A ladder of bounds on the lowest ¹A₁′, ³E′ and ³A₂″ levels of two electrons on three charges 2/3 (equilateral triangle, R = 2 bohr)

Two electrons move in the continuum around fixed point charges: X(1), X(2) and X(3) form an equilateral triangle of side R, where R = 2. In atomic units Ĥ = h₁ + h₂ + 1/r₁₂, with h = −∇²/2 − (2/3)/r_X(1) − (2/3)/r_X(2) − (2/3)/r_X(3). Energies omit the Coulomb energy among the centres, 3·(4/9)/2 ≈ 0.667. The point group is D3h, with X(1) at (1.15, 0, 0), X(2) at (−0.58, 1.00, 0) and X(3) at (−0.58, −1.00, 0). In each of the sectors ¹A₁′ (totally symmetric), ³E′ (transforming like x) and ³A₂″ (transforming like z), the levels are E₀ ≤ E₁ ≤ …, with each multiplet counted once. Enclose E₀.

Bounds are rounded outwards (lower ones and ρ down, upper ones up). Percentage gaps come from the printed numbers.

The simplest bound unites the centres. With the hydrogen-like g_A = −∇²/2 − 2/r_A, h = (1/3)g_X(1) + (1/3)g_X(2) + (1/3)g_X(3), so dropping the repulsion and filling each g's shells gives at least −4 for singlets (1s²) and −2.5 for triplets (1s 2s). The states of h below −0.095 are counted by the eigenvalues above 1 of its Birman–Schwinger kernel. Expanding that in 1518 Sturmians, with a bound on the rest, shows that eigenvalue number 31 is at most 0.935, so there are only 30: 7×a₁′ + 6×e′ + 4×a₂″ + 3×e″ + a₂′. Gaussian orbitals |i⟩ approximate those, and 2×e′ + e″ + 2×a₁′ + a₂″ more allow for correlation. Bounds on their residuals prove h ≥ Σ eᵢ|i⟩⟨i| − 0.095(1 − P), where P projects on all 39. These are the main ones used below, with their radius about the centre of charge and their e:

orbital | √⟨r²⟩ | e
1a₁′ | 1.71 | −0.9690
1e′ | 2.74 | −0.5144
1a₂″ | 3.36 | −0.4127
2a₁′ | 4.74 | −0.3386
2e′ | 5.6 | −0.2341
3e′ | 6.6 | −0.2190
3a₁′ | 5.8 | −0.2162
2a₂″ | 7.6 | −0.1960
4a₁′ | 9.4 | −0.1703
4e′ | 11 | −0.1301
3a₂″ | 9.6 | −0.1241
4a₂″ | 13 | −0.1139

¹A₁′ has 9·10/2 (a₁′⊗a₁′) + 8·9/2 (e′⊗e′) + 5·6/2 (a₂″⊗a₂″) + 4·5/2 (e″⊗e″) + 1·2/2 (a₂′⊗a₂′) = 107 configurations. ³E′ has 9·8 (a₁′⊗e′) + 8·7/2 (e′⊗e′) + 8·1 (e′⊗a₂′) + 5·4 (a₂″⊗e″) + 4·3/2 (e″⊗e″) = 134 configurations. ³A₂″ has 9·5 (a₁′⊗a₂″) + 8·4 (e′⊗e″) = 77 configurations. Without repulsion a configuration has its bare energy, the sum of its e. A state with an electron outside P is only known to lie above −0.9690 − 0.095 = −1.0640, a ceiling on every bound from these orbitals. Bazley's projection restores part of the repulsion: by Cauchy–Schwarz, 1/r₁₂ is at least the operator that is (Q r₁₂ Q)⁻¹ on a set Q of configurations and 0 elsewhere, so that replacement lowers every level.

Alone in Q, a configuration is lifted by 1/⟨r₁₂⟩, which is less than its true ⟨1/r₁₂⟩, while the others stay at their bare energies. The lowest few are:

sector | configuration | bare | ⟨r₁₂⟩ | bare + 1/⟨r₁₂⟩ | ⟨1/r₁₂⟩
¹A₁′ | (1a₁′)² | −0.9690 − 0.9690 = −1.9380 | 2.205 | −1.48 | 0.590
¹A₁′ | 1a₁′ 2a₁′ | −0.9690 − 0.3386 = −1.3076 | 4.645 | −1.09 | 0.297
¹A₁′ | 1a₁′ 3a₁′ | −0.9690 − 0.2162 = −1.1852 | 5.635 | −1.01 | 0.214
¹A₁′ | 1a₁′ 4a₁′ | −0.9690 − 0.1703 = −1.1393 | 8.936 | −1.03 | 0.154
³E′ | 1a₁′ 1e′ | −0.9690 − 0.5144 = −1.4834 | 3.311 | −1.18 | 0.351
³E′ | 1a₁′ 2e′ | −0.9690 − 0.2341 = −1.2031 | 5.456 | −1.02 | 0.221
³E′ | 1a₁′ 3e′ | −0.9690 − 0.2190 = −1.1880 | 6.342 | −1.03 | 0.192
³E′ | 1a₁′ 4e′ | −0.9690 − 0.1301 = −1.0991 | 10.47 | −1.00 | 0.124
³A₂″ | 1a₁′ 1a₂″ | −0.9690 − 0.4127 = −1.3817 | 3.688 | −1.11 | 0.318
³A₂″ | 1a₁′ 2a₂″ | −0.9690 − 0.1960 = −1.1650 | 7.342 | −1.03 | 0.169
³A₂″ | 1a₁′ 3a₂″ | −0.9690 − 0.1241 = −1.0931 | 9.223 | −0.98 | 0.123
³A₂″ | 1a₁′ 4a₂″ | −0.9690 − 0.1139 = −1.0829 | 12.78 | −1.00 | 0.102

With Q made of all configurations of the lowest orbitals (22 s in all), each sector's first two levels are bounded as follows:

orbitals | size of Q in ¹A₁′ | E₀ ≥ | E₁ ≥ | size of Q in ³E′ | E₀ ≥ | E₁ ≥ | size of Q in ³A₂″ | E₀ ≥ | E₁ ≥
1 | 1 | −1.4845 | −1.3076 | 0 | −1.4834 | −1.2031 | 0 | −1.3817 | −1.1650
3 | 2 | −1.4751 | −1.3076 | 1 | −1.2031 | −1.1880 | 0 | −1.3817 | −1.1650
4 | 3 | −1.4733 | −1.3076 | 1 | −1.2031 | −1.1880 | 1 | −1.1650 | −1.1106
5 | 5 | −1.4676 | −1.1852 | 2 | −1.2031 | −1.1880 | 2 | −1.1650 | −1.1079
9 | 10 | −1.4656 | −1.1852 | 9 | −1.1766 | −1.0991 | 2 | −1.1650 | −1.1079
13 | 16 | −1.4650 | −1.1393 | 14 | −1.1760 | −1.0991 | 9 | −1.1101 | −1.0931
18 | 30 | −1.4634 | −1.0916 | 32 | −1.1751 | −1.0936 | 14 | −1.1099 | −1.0931
30 | 66 | −1.4620 | −1.0829 | 78 | −1.1743 | ceiling | 46 | −1.1092 | ceiling
36 | 85 | −1.4555 | −1.0815 | 114 | −1.1703 | ceiling | 60 | −1.1080 | ceiling
39 | 107 | −1.4442 | −1.0793 | 134 | −1.1668 | ceiling | 77 | −1.1053 | ceiling

For a normalized ψ of K symmetrized correlated Gaussians, λ = ⟨Ĥ⟩ is an upper bound and r = (Ĥ − λ)ψ is the residual. If λ < ρ ≤ E₁, then (Ĥ − E₀)(Ĥ − ρ) ≥ 0, which gives Temple's E₀ ≥ λ − ‖r‖²/(ρ − λ). Even with half its kinetic energy, h is certified to stay above −1.29. So with T the electrons' kinetic energy and any s > 0, Ĥ + c ≥ (T + s)/2 for c = 2.58 + s/2. Dividing the product by Ĥ + c discounts the residual's short wavelengths, and gives the weighted bound E₀ ≥ λ − μ(ρ + c)/(ρ − λ) for a certified μ ≥ 2⟨r|(T + s)⁻¹|r⟩. Both norms are rounded up far enough to cover the rounding of λ.

¹A₁′ has ρ = −1.08, s = 0.5 and c = 2.83:

K | λ | ‖r‖² | μ | Temple's bound | weighted bound | seconds
2 | −1.413 | 0.256 | 0.0444 | −2.182 | −1.647 | 0.2
4 | −1.4264 | 0.140 | 0.0103 | −1.831 | −1.4785 | 0.4
8 | −1.42987 | 0.0686 | 0.00162 | −1.626 | −1.43798 | 1.0
16 | −1.43039 | 0.0316 | 0.000265 | −1.5206 | −1.43172 | 2.2
32 | −1.430483 | 0.0107 | 2.24×10⁻⁵ | −1.4611 | −1.430595 | 5.5
64 | −1.43049114 | 0.00360 | 1.73×10⁻⁶ | −1.4408 | −1.43049978 | 15
128 | −1.430491690 | 0.00173 | 1.77×10⁻⁷ | −1.43543 | −1.430492574 | 57

In the last row ρ − λ = 0.350491690, so the weighted bound subtracts 1.77×10⁻⁷·1.75/0.350491690 ≤ 0.000000884.

³E′ has ρ = −1.064, s = 0.5 and c = 2.83:

K | λ | ‖r‖² | μ | Temple's bound | weighted bound | seconds
2 | −1.139 | 0.185 | 0.0437 | −3.61 | −2.168 | 0.2
4 | −1.154 | 0.139 | 0.0188 | −2.70 | −1.523 | 0.3
8 | −1.1609 | 0.0713 | 0.00578 | −1.897 | −1.2663 | 0.8
16 | −1.1632 | 0.0481 | 0.000981 | −1.649 | −1.1807 | 2.0
32 | −1.16357 | 0.0222 | 0.000160 | −1.387 | −1.16641 | 5.1
64 | −1.163633 | 0.00758 | 2.13×10⁻⁵ | −1.2398 | −1.164011 | 16
128 | −1.1636399 | 0.00292 | 3.65×10⁻⁶ | −1.1930 | −1.1637046 | 53

In the last row ρ − λ = 0.0996399, so the weighted bound subtracts 3.65×10⁻⁶·1.766/0.0996399 ≤ 0.0000647.

³A₂″ has ρ = −1.064, s = 0.5 and c = 2.83:

K | λ | ‖r‖² | μ | Temple's bound | weighted bound | seconds
2 | −1.088 | 0.124 | 0.0219 | −6.26 | −2.700 | 0.3
4 | −1.1002 | 0.0849 | 0.00706 | −3.45 | −1.4447 | 0.7
8 | −1.1029 | 0.0443 | 0.00155 | −2.25 | −1.1733 | 1.5
16 | −1.10352 | 0.0182 | 0.000203 | −1.565 | −1.11260 | 3.6
32 | −1.103604 | 0.00691 | 1.86×10⁻⁵ | −1.279 | −1.104434 | 9.2
64 | −1.103610 | 0.00316 | 2.94×10⁻⁶ | −1.1834 | −1.103742 | 27
128 | −1.1036114 | 0.00126 | 5.02×10⁻⁷ | −1.1355 | −1.1036338 | 92

In the last row ρ − λ = 0.0396114, so the weighted bound subtracts 5.02×10⁻⁷·1.766/0.0396114 ≤ 0.0000224.

Here are the lower bounds together. In brackets is each one's gap to the best upper bound, relative to the ionization energy (the ion's ground energy, from a separate trial function, less this level's upper bound: −0.969 + 1.430 = 0.461 for ¹A₁′, −0.969 + 1.163 = 0.194 for ³E′, −0.969 + 1.103 = 0.134 for ³A₂″).

method | ¹A₁′ | ³E′ | ³A₂″
united centres | −4 (557%) | −2.5 (689%) | −2.5 (1042%)
bare | −1.9380 (110%) | −1.4834 (165%) | −1.3817 (208%)
Bazley, one configuration | −1.4845 (12%) | −1.2031 (20%) | −1.1650 (46%)
Bazley, 39 orbitals | −1.4442 (3.0%) | −1.1668 (1.6%) | −1.1053 (1.3%)
Temple | −1.43543 (1.1%) | −1.1930 (15%) | −1.1355 (24%)
weighted | −1.430492574 (0.00019%) | −1.1637046 (0.033%) | −1.1036338 (0.017%)
E₀ ∈ | [−1.430492574, −1.430491690] | [−1.1637046, −1.1636399] | [−1.1036338, −1.1036114]

³E′ − ¹A₁′ is in [0.266787090, 0.266852674], and the first row whose bound on ³E′ proves that order is "Bazley, one configuration". ³A₂″ − ¹A₁′ is in [0.326857890, 0.326881174], and the first row whose bound on ³A₂″ proves that order is "bare". Adding at most 0.667 for the centres puts ¹A₁′ below −0.763, at least 0.318 below separated centres with one 1s electron on a charge 2/3 and one 1s electron on another charge 2/3 (−2/9 − 2/9 = −4/9), which is not the only way to break up. Adding at most 0.667 for the centres puts ³E′ below −0.496, at least 0.051 below separated centres with one 1s electron on a charge 2/3 and one 1s electron on another charge 2/3. The lowest triplet is ³E′, as the same methods give ³A₂″ ≥ −1.1036338, ³A₁′ ≥ −1.0957 and at least −1.0640 in every other sector. The last trial functions have these means, which are not bounds (Σ runs over the electrons, and equivalent centres are averaged):

state | kinetic energy | r₁₂ | 1/r₁₂ | Σ1/r_X(1)
¹A₁′ | 0.670 | 2.85 | 0.435 | 1.268
³E′ | 0.704 | 4.11 | 0.285 | 1.076
³A₂″ | 0.558 | 5.13 | 0.232 | 0.947